Which operators carry a lower bound: 6 electrons in 6 orbitals of thiazole with its C2–H7 bond stretched to 2.55 Å

Thiazole (C₃H₃NS, SMILES c1cscn1, with its heavy atoms numbered from the left), with its C2–H7 bond stretched from 1.07 to 2.55 Å. Bond lengths in Å: C1–C2 1.36; C2–S 1.72. We keep 6 electrons in 6 localized RHF/6-31G orbitals, and freeze the other 38. Filled in the mean field: 1 = σ(C2–S), 2 = σ(C2–H7), 3 = π(C1–C2). Empty: 4 = π*(C1–C2), 5 = σ*(C2–S), 6 = σ*(C2–H7).

Let a_p and b_p remove an up and a down electron from orbital p, and E_pq = a_p†a_q + b_p†b_q. Then H = Σ h_pq E_pq + ½ Σ (pq|rs) (E_pq E_rs − δ_qr E_ps) is defined by these rounded integrals, with h_pq = h_qp and (pq|rs) = (qp|rs) = (rs|pq). Any others are set to zero. That can drop small repulsion integrals. With that and the rounding, this H is only a model of the active space. Energies are in millihartree.
h11 = −2746, h22 = −1969, h33 = −2110, h44 = −1803, h55 = −1849, h66 = −1873, h12 = −100, h15 = −331, h16 = 14, h25 = −32, h26 = −460, h34 = 303, h56 = 21
(11|11) = 623, (11|22) = 307, (11|33) = 357, (11|44) = 369, (11|55) = 538, (11|66) = 317, (22|22) = 422, (22|33) = 283, (22|44) = 287, (22|55) = 297, (22|66) = 435, (33|33) = 437, (33|44) = 439, (33|55) = 345, (33|66) = 292, (44|44) = 461, (44|55) = 360, (44|66) = 297, (55|55) = 512, (55|66) = 310, (66|66) = 474
(12|12) = 17, (13|13) = 19, (14|14) = 19, (15|15) = 129, (16|16) = 19, (23|23) = 12, (24|24) = 15, (25|25) = 15, (26|26) = 182, (34|34) = 125, (35|35) = 12, (36|36) = 10, (45|45) = 17, (46|46) = 13, (56|56) = 18
(11|12) = 11, (11|15) = 54, (11|16) = −23, (11|25) = 34, (11|26) = 124, (11|34) = −96, (22|12) = 22, (22|15) = 69, (22|16) = 26, (22|25) = −7, (22|26) = 17, (22|34) = −69, (33|12) = 11, (33|15) = 80, (33|16) = −8, (33|26) = 109, (33|56) = −25, (44|12) = 15, (44|15) = 82, (44|16) = −5, (44|26) = 115, (44|56) = −22, (55|12) = 11, (55|15) = 51, (55|16) = −19, (55|25) = 24, (55|26) = 123, (55|34) = −90, (55|56) = −9, (66|12) = 18, (66|15) = 79, (66|16) = 24, (66|25) = −9, (66|34) = −74, (66|56) = −8
(12|15) = 22, (12|16) = 15, (12|25) = 8, (12|26) = 24, (12|34) = −15, (12|56) = 8, (13|14) = −18, (13|23) = 8, (13|24) = −10, (13|35) = 13, (13|45) = −16, (13|46) = −7, (14|23) = −8, (14|24) = 11, (14|35) = −13, (14|36) = −5, (14|45) = 16, (14|46) = 8, (15|16) = 9, (15|26) = 49, (15|34) = −43, (15|56) = −16, (16|25) = 6, (16|34) = −7, (16|56) = 11, (23|24) = −12, (23|36) = 10, (23|45) = −5, (23|46) = −11, (24|35) = −5, (24|36) = −11, (24|45) = 7, (24|46) = 13, (25|26) = 8, (25|34) = −6, (25|56) = 13, (26|34) = −45, (26|56) = −15, (35|45) = −13, (36|46) = −11

E₀ is the lowest energy of this finite-basis H for 6 electrons with total spin 0. ⟨H⟩ is linear in the moments γ_pq = ⟨E_pq⟩ and Γ(pq|rs) = ⟨E_pq E_rs⟩ − δ_qr γ_ps, the spin-free one- and two-electron reduced density matrices (RDMs). As H is real, we can take the state to be real, with γ_pq = γ_qp and Γ(pq|rs) = Γ(rs|pq) = Γ(qp|sr). Minimizing ⟨H⟩ over all values of the moments that meet a chosen set of necessary conditions is a semidefinite program, and gives a lower bound (the variational 2-RDM method, or bootstrap).

Our operators are the excitations E_pq, the triplet excitations M_pq = √6 b_p†a_q, the singlet pairs S_pq = b_q a_p + b_p a_q, the triplet pairs T_pq = √6 a_q a_p, the hole pairs S† and T†, and c_p = √2 a_p and c†. The square roots only clear fractions. Averaging a state over all directions of its spin leaves γ and Γ unchanged, so we always do so, for trial states too. Then γ and Γ determine the averages of our operators' products. Normal ordering gives
⟨M_pq†M_rs⟩ = 3δ_pr γ_qs − Γ(qp|rs) − 2Γ(qs|rp)
⟨S_pq†S_rs⟩ = Γ(pr|qs) + Γ(ps|qr)
⟨T_pq†T_rs⟩ = Γ(pr|qs) − Γ(ps|qr)
For holes, add 2δ_pq w_rs + 2δ_rs w_pq − δ_ps w_rq − δ_rq w_ps to each Γ(pq|rs), where w = δ − γ.

The N-representability conditions that we impose are:
- Sum rules, two for the number of electrons and one for the total spin: Σ γ_pp = 6, Σ_r Γ(pq|rr) = 5γ_pq and Σ_r Γ(pr|rq) = −γ_pq.
- Box bounds: 0 ≤ γ_pp ≤ 2, 0 ≤ Γ(pp|qq) ≤ 4, and any other γ is within ±1 and Γ within ±2.
- ⟨A†A⟩ ≥ 0 for each single operator A above.
- The square O†O has ⟨O†O⟩ ≥ 0 for every real combination O of the operators in a chosen basis, so that their moment matrix ⟨A†B⟩ is positive semidefinite. It has a block for each type of operator, and the constant 1 counts as type E. Complete blocks give the P (S, T), Q (S†, T†) and G (E, M) conditions.

This H is small enough to diagonalize, so we do that first. To make a trial state, we take the main kets of the exact lowest state, and optimize and round their amplitudes. This trial state, which we don't normalize, gives an upper bound. In its kets, pq creates the singlet pair a_p†b_q† + a_q†b_p†, and pp creates a_p†b_p†.
ψ = 200|11 22 33⟩ − 91|11 33 66⟩ − 34|11 22 44⟩ + 16|11 44 66⟩ − 16|22 33 55⟩ − 11|11 23 46⟩ + 7|33 55 66⟩ − 6|11 33 56⟩ − 5|11 25 33⟩ − 4|13 22 45⟩ − 4|16 22 33⟩ − 3|11 26 33⟩ + 3|12 33 56⟩ − 3|12 33 66⟩ + 3|22 44 55⟩ − 2|11 26 34⟩ + 2|12 33 44⟩ + 2|13 45 66⟩ + 2|15 22 34⟩ − 2|15 26 33⟩ − 2|22 33 56⟩ + 2|25 33 66⟩ − |11 23 45⟩ − |13 22 46⟩ + |13 24 66⟩ − |15 34 66⟩ + |16 33 55⟩ + |23 46 55⟩ − |44 55 66⟩
Its energy is U ≈ −8602.412, and its correlation energy, counted from its first ket, is 126. The orbitals hold 1.98, 1.65, 1.93, 0.07, 0.02 and 0.35 electrons. By the gap we mean U minus the lower bound, and by a gain or loss a rise or fall of the lower bound. We also use E₀ to judge our progress and decide when to stop.

We start with all 157 operators in the basis. The bound is then −8609.90, and the gap is 7.49. Adding the T1 and T2 conditions as well, ⟨O†O + OO†⟩ ≥ 0 for every cubic O, would leave 1.208. The question is which of our operators the bound needs, if we let the gap grow to a limit of about 23. Choices are made before rounding, and ties or very near ties are broken arbitrarily. Gains, losses and computed bounds follow from the rounded gaps, so a very small gain or loss shows as zero. Moments, matrix entries, weights and other diagnostics are each rounded from unrounded values, so they can disagree in the last digits, or show as zero when small. Numbers are computed in floating point unless they are called proved. Proved bounds are rounded outwards, and the windows between them come from the printed numbers, as do percentages. By the minimizer we mean the optimal moments, taken near their analytic centre if they aren't unique.

Leaving aside the smallest blocks:
block | operators | gap without it | gap with no other block
E | 37 | 183.4 | 67.1
M | 36 | 13.45 | 796
S | 21 | 10.97 | 1823
S† | 21 | 11.09 | 1760
T | 15 | 7.55 | 8260
T† | 15 | 7.68 | 8202

The dual solution is a certificate: it writes ⟨H⟩ as the bound plus nonnegative terms, such as weighted squares. A term's slack is its value in ψ, so the slacks add up to the gap and show where the bound, or ψ, falls short. In a tight certificate, an operator's square can therefore have a large weight only if the operator nearly annihilates ψ. A certificate's split into squares isn't unique, so squares that we quote in different places can come from different splits.

These are some of the certificate's main squares:
weight | operator | slack
354 | E15 − 0.15 E34 + 0.13 E26 − 0.35 + … | 0.5
242 | E66 + 0.98 E22 + 0.58 E33 − 3.14 + … | 0.4
138 | E34 + 0.61 E33 + 0.59 E44 − 1.22 + … | 0.4
79 | M15 − 0.15 M34 − 0.12 M25 − 0.09 M51 + … | 0.2
65 | E44 + 0.94 E33 + 0.89 E26 − 1.91 + … | 0.4
31 | M34 + 0.24 M66 − 0.22 M16 − 0.18 M43 + … | 0.3
28 | S44 + 0.31 S55 + 0.19 S33 + 0.16 S26 + … | 0.2
19 | M26 − 0.49 M22 − 0.44 M62 − 0.26 M33 + … | 0.3
Since E15 puts an electron into the nearly full σ(C2–S), it nearly annihilates ψ, and its square averages to only 0.018 there.
The sum E22 + E66 counts the electrons in σ(C2–H7) and σ*(C2–H7) together, and that number fluctuates much less than its parts: its variance is 0.0041 in ψ, against 0.57 for E66 alone.
The sum E33 + E44 counts the electrons in π(C1–C2) and π*(C1–C2) together, and that number fluctuates much less than its parts: its variance is 0.0006 in ψ, against 0.12 for E33 alone.

We first remove the whole of blocks T, c and c†, which leaves a gap of 7.55. We then try removing each operator in turn, and drop E11, E55, M11, M12, M13, M14, M23, M24, M31, M32, M35, M36, M41, M42, M45, M46, M53, M54, M63, M64, S14, S24, S35, S36, S14†, S35†, S36†, T13†, T14†, T23†, T24†, T35†, T36†, T45† and T46†, which add little. That leaves a gap of 7.61. From here we remove one operator at a time. Removing an operator is like adding an infinite ε to its diagonal entry in the moment matrix. As ε grows, the bound falls at the rate Z, the operator's diagonal entry in the certificate's Gram matrix. But Z shrinks as other operators take over, at first over the range r = −Z/(dZ/dε). So Zr is a rough guide to the loss. It is usually too low, and far too low if the others can't take over fully. One extra solve gives Z and r for every operator, from the interior-point solver's Hessian on the central path at a barrier weight of gap/200. The first time, we try every removal by solving again. After that we try the four with the least Zr, five at random, and those that lost least when last tried. We take the one that loses least, and the tables show it with a random sample of the others that we tried.

Next we remove these, with the gap after each: E53 → 7.65; S24† → 7.67; S45† → 7.70; S16† → 7.73; T12† → 7.77.

With 90 operators left, the gap is 7.77. We try 12 removals, and show 7.
operator | Z | r | Zr | loss
E32 | 3.4 | 0.024 | 0.082 | 0.17
E63 | 0.13 | 0.89 | 0.12 | 0.06
S12 | 0.19 | 1.0 | 0.19 | 0.25
S15 | 14 | 0.0076 | 0.11 | 0.12
S33 | 1.3 | 0.63 | 0.82 | 1.91
S55 | 23 | 0.011 | 0.25 | 2.96
S13† | 3.4 | 0.017 | 0.058 | 0.07
We remove E63, which moves an electron from π(C1–C2) to σ*(C2–H7).

Next we remove these, with the gap after each: T16† → 7.89; S13† → 7.96; S25† → 8.04; S46† → 8.10; S23† → 8.10; T56† → 8.14.

With 83 operators left, the gap is 8.14. We try 11 removals, and show 6.
operator | Z | r | Zr | loss
E41 | 0.085 | 1.2 | 0.10 | 0.09
E65 | 15 | 0.025 | 0.38 | 0.74
M66 | 32 | 0.019 | 0.61 | 1.08
S11† | 41 | 0.013 | 0.53 | 2.68
S56† | 0.16 | 0.71 | 0.11 | 0.11
T25† | 0.13 | 0.65 | 0.085 | 0.07
We remove T25†, which puts a triplet pair into σ(C2–H7) and σ*(C2–S).
The new minimizer has γ66 = 0.360 (0.352 in ψ) and γ55 = 0.024 (0.020 in ψ). For A = T15†, B = T26†, C = T34† and D = T25†,
⟨A†A⟩ = 6 − 3γ11 − 3γ55 + Γ(11|55) − Γ(15|51) = 0.0034
⟨A†B⟩ = Γ(12|56) − Γ(16|52) = −0.0010, ⟨B†B⟩ = 6 − 3γ22 − 3γ66 + Γ(22|66) − Γ(26|62) = 0.0093
⟨A†C⟩ = Γ(13|54) − Γ(14|53) = 0.0069, ⟨B†C⟩ = Γ(23|64) − Γ(24|63) = 0.0047, ⟨C†C⟩ = 6 − 3γ33 − 3γ44 + Γ(33|44) − Γ(34|43) = 0.019
⟨A†D⟩ = −3γ12 + Γ(12|55) − Γ(15|52) = −0.028, ⟨B†D⟩ = −3γ56 + Γ(22|56) − Γ(25|62) = −0.076, ⟨C†D⟩ = Γ(23|54) − Γ(24|53) = 0.004, ⟨D†D⟩ = 6 − 3γ22 − 3γ55 + Γ(22|55) − Γ(25|52) = 1.04
So O = A + 0.8B − 0.5C + 0.1D has ⟨O†O⟩ = −0.0059, against 0.021 in ψ.

With 82 operators left, the gap is 8.21. We try 14 removals, and show 7.
operator | Z | r | Zr | loss
1 | 2571 | 0.0030 | 7.7 | 7.66
E32 | 2.8 | 0.029 | 0.081 | 0.27
E41 | 0.085 | 1.2 | 0.10 | 0.09
M56 | 0.30 | 0.48 | 0.14 | 0.18
S16 | 0.49 | 0.21 | 0.10 | 0.14
S25 | 4.0 | 0.015 | 0.060 | 0.23
S56† | 0.17 | 0.71 | 0.12 | 0.12
We remove E41, which moves an electron from σ(C2–S) to π*(C1–C2).

Next we remove S56†, which leaves a gap of 8.42.

With 80 operators left, the gap is 8.42. We try 11 removals, and show 8.
operator | Z | r | Zr | loss
E32 | 2.7 | 0.033 | 0.089 | 0.27
M25 | 2.9 | 0.037 | 0.11 | 0.15
M52 | 0.058 | 2.4 | 0.14 | 0.19
M65 | 2.8 | 0.048 | 0.13 | 0.21
S16 | 0.54 | 0.22 | 0.12 | 0.19
S55 | 20 | 0.014 | 0.28 | 3.24
S22† | 7.2 | 0.029 | 0.21 | 1.98
S26† | 13 | 0.014 | 0.18 | 1.45
We remove M25, which moves an electron from σ*(C2–S) to σ(C2–H7) and flips its spin.
The new minimizer has γ56 = 0.032 (0.024 in ψ; coefficient 42 in ⟨H⟩, counting every term with this moment) and Γ(22|55) = 0.036 (0.028 in ψ). For A = M25, B = M26, C = M62 and D = M61,
⟨A†A⟩ = 3γ55 − 2Γ(22|55) − Γ(25|52) = 0.020
⟨A†B⟩ = 3γ56 − 2Γ(22|56) − Γ(25|62) = 0.0853, ⟨B†B⟩ = 3γ66 − 2Γ(22|66) − Γ(26|62) = 1.058
⟨A†C⟩ = −3Γ(25|26) = 0.141, ⟨B†C⟩ = −3Γ(26|26) = 2.256, ⟨C†C⟩ = 3γ22 − 2Γ(22|66) − Γ(26|62) = 4.91
⟨A†D⟩ = −2Γ(15|26) − Γ(16|25) = 0.17, ⟨B†D⟩ = −3Γ(16|26) = −0.09, ⟨C†D⟩ = 3γ12 − 2Γ(12|66) − Γ(16|62) = −0.01, ⟨D†D⟩ = 3γ11 − 2Γ(11|66) − Γ(16|61) = 4.88
So O = A − 0.8B + 0.34C − 0.05D has ⟨O†O⟩ = −0.015, against 0.021 in ψ.

Next we remove S56, which leaves a gap of 8.65.

With 78 operators left, the gap is 8.65. We try 10 removals, and show 8.
operator | Z | r | Zr | loss
E14 | 41 | 0.017 | 0.70 | 1.39
E32 | 2.5 | 0.034 | 0.085 | 0.21
M43 | 1.2 | 1.2 | 1.4 | 4.35
M56 | 0.36 | 0.57 | 0.21 | 0.29
S13 | 0.15 | 1.0 | 0.15 | 0.18
S16 | 0.48 | 0.22 | 0.11 | 0.13
S25 | 3.5 | 0.026 | 0.091 | 0.34
T26† | 4.5 | 0.030 | 0.14 | 0.26
We remove S16, which takes a singlet pair from σ(C2–S) and σ*(C2–H7).
The new minimizer has Γ(14|64) = −0.029 (0.000 in ψ; coefficient 16 in ⟨H⟩) and Γ(34|34) = −0.353 (−0.327 in ψ; coefficient 125 in ⟨H⟩). For A = S44, B = S16, C = S33 and D = S12,
⟨A†A⟩ = 2Γ(44|44) = 0.1403
⟨A†B⟩ = 2Γ(14|64) = −0.058, ⟨B†B⟩ = Γ(11|66) + Γ(16|61) = 0.36
⟨A†C⟩ = 2Γ(34|34) = −0.706, ⟨B†C⟩ = 2Γ(13|63) = −0.009, ⟨C†C⟩ = 2Γ(33|33) = 3.82
⟨A†D⟩ = 2Γ(14|24) = −0.102, ⟨B†D⟩ = Γ(11|26) + Γ(12|61) = −0.01, ⟨C†D⟩ = 2Γ(13|23) = 0.01, ⟨D†D⟩ = Γ(11|22) + Γ(12|21) = 1.63
So O = A + 0.2B + 0.2C + 0.06D has ⟨O†O⟩ = −0.0052, against 0.021 in ψ.

With 77 operators left, the gap is 8.78. We try 14 removals, and show 6.
operator | Z | r | Zr | loss
E32 | 2.6 | 0.035 | 0.091 | 0.25
M21 | 0.17 | 0.82 | 0.14 | 0.13
M26 | 8.2 | 0.024 | 0.20 | 0.61
S13 | 0.12 | 1.0 | 0.12 | 0.15
S15† | 18 | 0.011 | 0.20 | 0.32
S34† | 8.3 | 0.018 | 0.15 | 0.53
We remove M21, which moves an electron from σ(C2–S) to σ(C2–H7) and flips its spin.

With 76 operators left, the gap is 8.91. We try 12 removals, and show 7.
operator | Z | r | Zr | loss
E32 | 2.6 | 0.036 | 0.094 | 0.25
E36 | 3.3 | 0.040 | 0.13 | 20.24
E61 | 0.33 | 1.4 | 0.46 | 0.73
M52 | 0.051 | 2.7 | 0.14 | 0.18
M65 | 2.5 | 0.065 | 0.16 | 0.27
S13 | 0.12 | 1.0 | 0.12 | 0.14
T15† | 18 | 0.0089 | 0.16 | 0.26
We remove S13, which takes a singlet pair from σ(C2–S) and π(C1–C2). That makes M43 matter more: its loss rises from 4.86 to 12.38.
The new minimizer has Γ(24|35) = 0.06 (0.01 in ψ; coefficient −10 in ⟨H⟩) and Γ(45|54) = −0.002 (0.002 in ψ; coefficient 17 in ⟨H⟩). For A = S45, B = S13 and C = S23,
⟨A†A⟩ = Γ(44|55) + Γ(45|54) = 0.0038
⟨A†B⟩ = Γ(14|35) + Γ(15|34) = 0.107, ⟨B†B⟩ = Γ(11|33) + Γ(13|31) = 1.90
⟨A†C⟩ = Γ(24|35) + Γ(25|34) = 0.077, ⟨B†C⟩ = Γ(12|33) + Γ(13|32) = 0.04, ⟨C†C⟩ = Γ(22|33) + Γ(23|32) = 1.58
So O = A − 0.06B − 0.05C has ⟨O†O⟩ = −0.0057, against 0.0031 in ψ.

Next we remove these, with the gap after each: M52 → 9.23; E32 → 9.53.

With 73 operators left, the gap is 9.53. We try 10 removals, and show 6.
operator | Z | r | Zr | loss
E21 | 3.4 | 0.61 | 2.1 | 8.16
E25 | 13 | 0.014 | 0.18 | 15.79
M65 | 2.3 | 0.070 | 0.16 | 0.34
T15† | 16 | 0.0089 | 0.14 | 0.18
T26† | 3.8 | 0.023 | 0.087 | 0.14
T34† | 1.6 | 0.051 | 0.082 | 0.15
We remove T26†, which puts a triplet pair into σ(C2–H7) and σ*(C2–H7).
The new minimizer has Γ(24|63) = −0.017 (0.000 in ψ; coefficient −22 in ⟨H⟩) and Γ(23|64) = 0.015 (0.000 in ψ; coefficient −22 in ⟨H⟩). For A = T26† and B = T34†,
⟨A†A⟩ = 6 − 3γ22 − 3γ66 + Γ(22|66) − Γ(26|62) = 0.005
⟨A†B⟩ = Γ(23|64) − Γ(24|63) = 0.032, ⟨B†B⟩ = 6 − 3γ33 − 3γ44 + Γ(33|44) − Γ(34|43) = 0.024
So O = A − 0.7B has ⟨O†O⟩ = −0.028, against 0.032 in ψ.

Next we remove these, with the gap after each: T15† → 9.73; T34† → 9.73; S15† → 10.01.

With 69 operators left, the gap is 10.01. We try 13 removals, and show 8.
operator | Z | r | Zr | loss
E25 | 16 | 0.020 | 0.32 | 19.65
E26 | 118 | 0.10 | 12 | 135.2
M22 | 18 | 0.021 | 0.38 | 0.87
M56 | 0.46 | 0.69 | 0.32 | 0.50
M65 | 2.3 | 0.071 | 0.16 | 0.35
S26 | 10 | 0.021 | 0.21 | 2.46
S34 | 54 | 0.014 | 0.76 | 1.58
S22† | 7.2 | 0.027 | 0.19 | 4.96
We remove M65, which moves an electron from σ*(C2–S) to σ*(C2–H7) and flips its spin.
The new minimizer has Γ(56|66) = 0.005 (0.021 in ψ; coefficient −16 in ⟨H⟩), Γ(66|66) = 0.351 (0.340 in ψ), γ56 = 0.030 (0.024 in ψ; coefficient 42 in ⟨H⟩), γ55 = 0.027, γ66 = 0.356, Γ(55|66) = 0.007 and Γ(56|65) = 0.00. For O = M66 − 0.7 M65,
⟨O†O⟩ = [3γ66 − 3Γ(66|66)] + 0.49[3γ55 − 2Γ(55|66) − Γ(56|65)] − 1.4[3γ56 − 3Γ(56|66)] = 0.015 + 0.033 − 0.105 = −0.057, against 0.045 in ψ.

With 68 operators left, the gap is 10.36. We try 18 removals, and show 9.
operator | Z | r | Zr | loss
E36 | 2.7 | 0.049 | 0.13 | 20.3
E42 | 0.47 | 1.3 | 0.61 | 1.00
E46 | 2.0 | 0.55 | 1.1 | 32.6
E54 | 15 | 0.066 | 1.0 | 21.8
M43 | 1.3 | 1.8 | 2.3 | 11.81
M55 | 11 | 0.024 | 0.26 | 28.1
S12 | 0.36 | 1.5 | 0.54 | 0.87
S45 | 14 | 0.018 | 0.25 | 0.36
S66† | 1.9 | 0.11 | 0.21 | 1.46
We remove S45, which takes a singlet pair from π*(C1–C2) and σ*(C2–S).
The new minimizer has Γ(44|56) = −0.04 (0.00 in ψ; coefficient −44 in ⟨H⟩) and Γ(24|35) = 0.13 (0.01 in ψ; coefficient −10 in ⟨H⟩). For A = S45, B = S46 and C = S23,
⟨A†A⟩ = Γ(44|55) + Γ(45|54) = 0
⟨A†B⟩ = Γ(44|56) + Γ(45|64) = −0.020, ⟨B†B⟩ = Γ(44|66) + Γ(46|64) = 0.03
⟨A†C⟩ = Γ(24|35) + Γ(25|34) = 0.19, ⟨B†C⟩ = Γ(24|36) + Γ(26|34) = 0.22, ⟨C†C⟩ = Γ(22|33) + Γ(23|32) = 1.59
So O = A + 0.8B − 0.2C has ⟨O†O⟩ = −0.10, against 0.029 in ψ.

With 67 operators left, the gap is 10.72. We try 14 removals, and show 7.
operator | Z | r | Zr | loss
E13 | 62 | 0.052 | 3.2 | 7.99
E43 | 6.4 | 1.3 | 8.3 | 29.4
M56 | 0.40 | 0.81 | 0.32 | 0.52
M61 | 0.13 | 5.3 | 0.69 | 1.12
S11 | 0.32 | 1.5 | 0.48 | 0.82
S55† | 0.63 | 1.3 | 0.82 | 0.95
S66† | 1.9 | 0.11 | 0.21 | 1.39
We remove M56, which moves an electron from σ*(C2–H7) to σ*(C2–S) and flips its spin.
The new minimizer has Γ(44|44) = 0.073 (0.056 in ψ) and Γ(44|66) = 0.051 (0.030 in ψ). For A = M44, B = M66, C = M55 and D = M56,
⟨A†A⟩ = 3γ44 − 3Γ(44|44) = 0.0105
⟨A†B⟩ = −Γ(44|66) − 2Γ(46|64) = −0.0129, ⟨B†B⟩ = 3γ66 − 3Γ(66|66) = 0.022
⟨A†C⟩ = −Γ(44|55) − 2Γ(45|54) = 0.0053, ⟨B†C⟩ = −Γ(55|66) − 2Γ(56|65) = −0.0026, ⟨C†C⟩ = 3γ55 − 3Γ(55|55) = 0.022
⟨A†D⟩ = −Γ(44|56) − 2Γ(45|64) = −0.018, ⟨B†D⟩ = −3Γ(56|66) = −0.086, ⟨C†D⟩ = 3γ56 − 3Γ(55|56) = 0.110, ⟨D†D⟩ = 3γ66 − 2Γ(55|66) − Γ(56|65) = 1.07
So O = A + 0.8B − 0.7C + 0.2D has ⟨O†O⟩ = −0.013, against 0.051 in ψ.

With 66 operators left, the gap is 11.24. We try 12 removals, and show 8.
operator | Z | r | Zr | loss
E36 | 3.0 | 0.038 | 0.11 | 20.2
E56 | 6.8 | 0.50 | 3.4 | 7.04
E61 | 0.38 | 1.5 | 0.57 | 0.89
M22 | 19 | 0.020 | 0.38 | 0.72
M26 | 10 | 0.033 | 0.33 | 1.04
S26 | 11 | 0.028 | 0.31 | 2.43
S22† | 6.6 | 0.030 | 0.20 | 5.07
S26† | 9.1 | 0.015 | 0.14 | 1.17
We remove M22, which flips the spin in σ(C2–H7).
The new minimizer has Γ(22|22) = 1.642 (1.635 in ψ) and Γ(23|32) = −1.570 (−1.582 in ψ; coefficient 12 in ⟨H⟩). For A = M22, B = M33 and C = M66,
⟨A†A⟩ = 3γ22 − 3Γ(22|22) = 0
⟨A†B⟩ = −Γ(22|33) − 2Γ(23|32) = −0.016, ⟨B†B⟩ = 3γ33 − 3Γ(33|33) = 0.04
⟨A†C⟩ = −Γ(22|66) − 2Γ(26|62) = −0.011, ⟨B†C⟩ = −Γ(33|66) − 2Γ(36|63) = −0.012, ⟨C†C⟩ = 3γ66 − 3Γ(66|66) = 0.03
So O = A + 0.4B + 0.4C has ⟨O†O⟩ = −0.014, against 0.027 in ψ.

With 65 operators left, the gap is 11.96. We try 12 removals, and show 6.
operator | Z | r | Zr | loss
E25 | 32 | 0.026 | 0.83 | 26.3
E31 | 10 | 0.058 | 0.58 | 0.97
E61 | 0.47 | 1.7 | 0.80 | 1.46
M16 | 4.6 | 0.12 | 0.55 | 3.92
S11 | 0.33 | 1.7 | 0.56 | 1.01
S55† | 0.55 | 1.4 | 0.77 | 0.79
We remove S55†, which puts a singlet pair into σ*(C2–S).
The new minimizer has Γ(11|11) = 1.963 (1.976 in ψ) and Γ(14|14) = −0.07 (0.00 in ψ; coefficient 19 in ⟨H⟩). For A = S11†, B = S55† and C = S44†,
⟨A†A⟩ = 4 − 4γ11 + 2Γ(11|11) = 0.021
⟨A†B⟩ = 2Γ(15|15) = −0.37, ⟨B†B⟩ = 4 − 4γ55 + 2Γ(55|55) = 3.94
⟨A†C⟩ = 2Γ(14|14) = −0.15, ⟨B†C⟩ = 2Γ(45|45) = 0.04, ⟨C†C⟩ = 4 − 4γ44 + 2Γ(44|44) = 3.84
So O = A + 0.1B + 0.04C has ⟨O†O⟩ = −0.019, against 0.0091 in ψ.

Next we remove these, with the gap after each: M33 → 13.06; S23 → 13.94; S46 → 13.94; S44† → 14.84; M61 → 15.85; S26† → 16.77.

With 58 operators left, the gap is 16.77. We try 14 removals, and show 7.
operator | Z | r | Zr | loss
E15 | 263 | 0.18 | 47 | 95.0
E34 | 121 | 0.16 | 19 | 97.2
E44 | 168 | 0.11 | 18 | 43.3
M66 | 2.8 | 0.13 | 0.36 | 0.43
S12 | 0.59 | 1.5 | 0.89 | 1.62
S15 | 18 | 0.033 | 0.59 | 1.03
S25 | 10 | 0.045 | 0.45 | 2.07
We remove M66, which flips the spin in σ*(C2–H7).
The new minimizer has Γ(16|66) = −0.029 (−0.001 in ψ; coefficient 48 in ⟨H⟩), Γ(66|66) = 0.373 (0.340 in ψ), γ66 = 0.380, Γ(11|66) = 0.716 and Γ(16|61) = −0.36. For O = M66 − 0.8 M16,
⟨O†O⟩ = [3γ66 − 3Γ(66|66)] + 0.64[3γ66 − 2Γ(11|66) − Γ(16|61)] + 4.8Γ(16|66) = 0.021 + 0.044 − 0.139 = −0.074, against 0.043 in ψ.

Next we remove these, with the gap after each: M44 → 17.23; S15 → 18.35; S12 → 19.24; S11† → 20.22.

With 53 operators left, the gap is 20.22. We try 13 removals, and show 5.
operator | Z | r | Zr | loss
E22 | 221 | 0.28 | 62 | 443
E34 | 134 | 0.22 | 29 | 104.4
E46 | 3.3 | 0.62 | 2.0 | 32.7
M26 | 2.4 | 0.14 | 0.34 | 2.19
S66† | 2.5 | 0.58 | 1.5 | 1.64
We remove S66†, which puts a singlet pair into σ*(C2–H7).

Every removal that we try now would take the gap past our limit, so we stop. A check of all the removals shows that the cheapest, of M26, would raise it to 23.83. We end with these 52 operators, for which the bound is −8624.27 and the gap is 21.86:
Block E: all but E11, E32, E41, E53, E55 and E63
Block M: M15, M16, M26, M34, M43, M51, M55, M62
Block S: S11, S22, S25, S26, S33, S34, S44, S55, S66
Block S†: S12†, S22†, S33†, S34†

Losses don't add. Two operators that can stand in for each other lose more together than the sum, and two that need each other lose less. We try a random 40 of the 867 pairs that share an orbital or a block. These are the three that lose most relative to the sum, the two that lose least, and three more at random:
A | B | without A | without B | without both
E15 | M15 | 128.1 | 16.3 | 241.4
E21 | M51 | 23.7 | 8.1 | 30.2
E26 | E64 | 196.6 | 12.2 | 206.5
E31 | E61 | 25.8 | 4.36 | 28.6
E31 | S33† | 25.8 | 5.72 | 58.0
M15 | M51 | 16.3 | 8.1 | 75.1
M15 | S55 | 16.3 | 67.9 | 91.5
S11 | S25 | 37.8 | 40.2 | 78.1

The sum-of-squares certificate for the conditions that we chose, rounded to rational numbers and verified in exact arithmetic, proves E₀ ≥ −8624.28. These are some of its main squares:
weight | operator | slack
289 | E15 − 0.17 E34 + 0.16 E26 − 0.33 + … | 1.3
264 | E66 + 0.99 E22 + 0.65 E33 − 3.29 + … | 1.0
130 | E34 + 0.69 E33 + 0.65 E44 − 1.39 + … | 0.8
98 | E26 + 0.61 E44 + 0.61 E33 − 1.28 + … | 0.7
38 | S44 + 0.22 S55 + 0.22 S33 + 0.19 S26 + … | 2.2
13 | S66 + 0.6 S55 + 0.49 S22 + 0.12 S11 + … | 1.0
Since E34 puts an electron into the nearly full π(C1–C2), it nearly annihilates ψ, and its square averages to only 0.061 there.

With the trial state, we have proved −8624.28 ≤ E₀ ≤ −8602.41, a window of 21.87, or 17% of ψ's correlation energy. Our earlier diagonalization gave E₀ ≈ −8603.44, so the lower bound is off by 20.84 and the upper by 1.03.